Boundary terms in a cluster bound for the Hubbard model on the tetrahelix at n = 1

Spin-½ electrons move on an infinite one-dimensional lattice. The bonds are of three types:
  α (first neighbours): j–(j+1)
  β (second neighbours): j–(j+2)
  γ (third neighbours): j–(j+3)
Each site has six bonds.

  H = −Σ_bonds t T_ij + Σ_sites U d_i,

with T_ij = Σ_σ (c†_iσ c_jσ + h.c.), n_i = n_i↑ + n_i↓ and d_i = n_i↑ n_i↓. Here t = 1 and U = 1. There is n = 1 electron per site, and e is the ground-state energy per site.

Take 4 consecutive sites, numbered 1 to 4. Which equalities between the means of equivalent operators raise its lower bound on e most, starting from equal weights?

Bounds are rounded outwards (lower ones down, upper ones up). Gaps and percentages come from the printed numbers.

Averaging a ground state over the lattice's symmetries keeps its energy and gives equivalent terms equal means. So if a cluster operator h has the same total coefficient, for each type of term, as one cell of H − μ Σ n_i, then e − μ = ⟨h⟩, which is at least the lowest level λ of h over all sectors of particle number and Sᶻ. Each bound has its own best μ, and a cluster's means refer to a mixture of the lowest states of h with the right density. The cluster has the bonds α 12 23 34, β 13 24, γ 14. Equal weights give
  h = −(1/3)(T_12 + T_23 + T_34) − 0.5(T_13 + T_24) − T_14 + 0.25(d_1 + d_2 + d_3 + d_4) − μ[0.25(n_1 + n_2 + n_3 + n_4)],
and e ≥ −2.4632 at μ ≈ 1.26. The largest sector has 36 states. Some of the means that should agree are (uncertified)
  d_1 0.216, d_2 0.132;
  T_12 0.077, T_23 1.414;
  n_1 0.965, n_2 1.035.

Upper bounds come from trial states. Uncorrelated sites, filled at random so as to minimize just the on-site terms, have energy 0. A Hartree–Fock state with no appreciable local spins and about equal densities on all sites gives e ≤ −1.5028. Matrix-product states of bond dimension 16, 40 and 100 give e ≤ −1.2865, −1.4094 and −1.4661. A gap is the distance from a lower bound to −1.5028, relative to the energy 1.5028 gained over the uncorrelated sites.

If operators F and G are equivalent in the lattice, a multiple of F − G may be added to h, and the best one forces ⟨F⟩ = ⟨G⟩. Below, operators are averaged over the permutations generated by (1 4)(2 3). We write S_i for the spin at i, X_ij = Σ_σ (c†_iσ c_jσ + h.c.) n_i,−σ, Y_ij = Σ_σ (c†_iσ c_jσ + h.c.)(n_i,−σ − n_j,−σ)² and R_kij = c†_k↑ c†_k↓ (c_i↓ c_j↑ + c_j↓ c_i↑) + h.c. For the five types of operator whose means disagree most, among simple ones on up to three orbitals, imposing just the most violated relation gives
  n_1 T_23 − n_2 T_34, with mean 1.477: e ≥ −2.4413;
  Y_23 − Y_12, with mean 1.430: e ≥ −2.4428;
  T_23 − T_12, with mean 1.337: e ≥ −2.4378;
  X_23 − X_12, with mean 0.613: e ≥ −2.4397;
  S_1·S_2 − S_2·S_3, with mean 0.576: e ≥ −2.4450.
Each step below makes such trials and keeps the best, reoptimizing all coefficients.
step | F | G | ⟨F⟩, ⟨G⟩ before | both after | lower bound | its rise as a share of the starting gap
1 | T_23 | T_12 | 1.414, 0.077 | 0.284 | −2.4378 | 2.6%
2 | n_2 | n_1 | 1.127, 0.873 | 1.000 | −2.3393 | 10%
3 | X_21 | X_23 | 0.286, 0.001 | 0.155 | −2.3034 | 3.7%
4 | X_23 | X_12 | 0.155, 0.058 | 0.108 | −2.2887 | 1.5%
5 | R_123 | R_234 | 0.045, −0.082 | 0.007 | −2.2842 | 0.5%
6 | n_2 S_3·S_4 | n_1 S_2·S_3 | 0.030, −0.301 | 0.018 | −2.2780 | 0.6%
7 | d_1 | d_2 | 0.231, 0.164 | 0.226 | −2.2626 | 1.6%
8 | d_2 T_34 | d_1 T_23 | 0.090, −0.007 | −0.009 | −2.2624 | 0.02%
9 | X_13 | X_24 | 0.497, 0.474 | 0.492 | −2.2620 | 0.04%

Steps 3, 4, 5, 6, 8 and 9 bring in operators that h did not contain. Rounded to three decimals, the final certificate, at μ = 2.353, adds to h
  0.095(T_23 − T_12) + 0.783(n_2 − n_1) + 0.07(X_21 − X_23) + 0.055(X_23 − X_12) + 0.01(R_123 − R_234) + 0.007(n_2 S_3·S_4 − n_1 S_2·S_3) + 0.429(d_1 − d_2) + 0.004(d_2 T_34 − d_1 T_23) + 0.035(X_13 − X_24).
With 0, 1, 2, … electrons the lowest levels are about 0.00, −2.38, −4.613, −4.615, −4.616, −4.615, −4.614, −4.23, −3.71. The proved minimum gives e ≥ −4.6157 + 2.353 = −2.2627. A separate certificate, not shown, has less rounded coefficients, and its own minimum over all particle numbers gives −2.2620.

Optimizing the weights of H's terms imposes 3 relations and gives −2.2655. Whole families, with P_ij = c†_i↑ c†_i↓ c_j↓ c_j↑ + h.c. and S_ij = ½ c†_i σ c_j + h.c. (σ being the Pauli matrices), add to that:
family | more relations | lower bound | share of that gap closed
+ Y_ij | 1 | −2.2643 | 0.2%
+ n_k S_i·S_j | 1 | −2.2644 | 0.1%
+ S_i·S_j | 1 | −2.2645 | 0.1%
+ d_k S_i·S_j | 1 | −2.2645 | 0.1%
+ S_k·S_ij | 1 | −2.2646 | 0.1%
+ X_ij | 3 | −2.2648 | 0.1%
+ P_ij | 1 | −2.2650 | 0.1%
+ n_i d_j | 3 | −2.2650 | 0.1%
+ d_k T_ij | 1 | −2.2650 | 0.1%
+ the families on up to two orbitals together | 11 | −2.2619 | 0.5%
+ the families on up to three orbitals together | 17 | −2.2616 | 0.5%
The first eight families' largest mismatches at the optimized weights are Y_23 0.250 against Y_12 0.005; n_2 S_3·S_4 0.021 against n_1 S_2·S_3 −0.257; S_1·S_2 0.017 against S_2·S_3 −0.257; d_2 S_3·S_4 −0.012 against d_1 S_2·S_3 −0.055; S_2·S_34 0.270 against S_1·S_23 0.004; X_12 0.044 against X_23 0.010; P_23 0.253 against P_12 −0.028; n_1 d_2 0.211 against n_2 d_3 0.094.
The families R_kij, n_k T_ij, n_i n_j and d_i d_j, with four relations in all, gain next to nothing alone and have no row. The last row took <0.1 s from a warm start, and the nine chosen relations reach 99.8% of its gain over their starting point.

The gap 0.7588 of the best bound splits among the terms of H by the difference of their uncertified means:
term | coefficient per site | mean in the bound | in the best trial state | part of the gap
d_i | 1 | 0.2275 | 0.2500 | 0.023
T_ij on α bonds | −1 | 0.0075 | 0.4100 | −0.403
T_ij on β bonds | −1 | 0.9945 | 0.4314 | 0.563
T_ij on γ bonds | −1 | 1.4871 | 0.9114 | 0.576

Result: −2.2616 ≤ e ≤ −1.5028, a gap of 50%. The lower bound comes from adding the families on up to three orbitals together, by a separate certificate that is not shown.